Testing whether energies add for a quadratic-plus-quartic potential in two dimensions

A particle in two dimensions has H = −∇² + V with V = r⁴/2 + 9r² (ħ²/2m = 1). E₀ is its lowest energy with angular momentum ℓ = 3. Writing ψ = r³e^(3iθ)f(r) makes f a radial function in 8 dimensions, with ∇²f = f″ + 7f′/r and weight r⁷. Let e₁ and e₂ be the corresponding energies with V replaced by V₁ = r⁴/2 and by V₂ = 9r². Prove or refute the claim E₀ ≥ e₁ + e₂.

Bounds are rounded outwards (lower ones down, upper ones up). Percentages and bounds on e₁ + e₂ come from the rounded numbers as printed.

Adding the two Hamiltonians counts the kinetic energy twice, so the claim is not automatic. For real W(r), integrating ‖f′ + Wf‖² by parts gives H = A†A + U, with A = d/dr + W and U = V + div W − W², where div W = W′ + 7W/r (it is enough to treat f that vanish near r = 0). As A†A ≥ 0, H ≥ inf U, and a number lies under U if the difference can be written with no negative term.

For V₁. With W = ar, U = r⁴/2 − a²r² + 8a, and inf U is largest near a = 1.59. For W = 3r/2,
  div W = 12 and W² = 9r²/4
  U = r⁴/2 − 9r²/4 + 12
  U − 303/32 = r⁴/2 − 9r²/4 + 81/32 = (1/2)(r² − 9/4)² ≥ 0
so e₁ ≥ 303/32 > 9.46.

For V₂. With W = ar, U = (9 − a²)r² + 8a, and inf U is largest near a = 3.00. For W = 3r,
  div W = 24 and W² = 9r²
  U = 24
so e₂ ≥ 24.

For V. The state f = e^(−ar²/2) has ⟨rⁿ⁺²⟩/⟨rⁿ⟩ = (n + 8)/(2a), and kinetic energy 4a. So ⟨H⟩ = 4a + 10/a² + 36/a, which has a minimum near a = 3.25, and a = 3 gives E₀ ≤ 12 + 10/9 + 12 = 226/9 < 25.12.

So E₀ ≤ 25.12 < 33.46 ≤ e₁ + e₂, and the claim is false. Numerically (uncertified) e₁ ≈ 10.194, e₂ ≈ 24.000 and E₀ ≈ 25.020, so the sum is off by 37% of the height above the bottom of the well.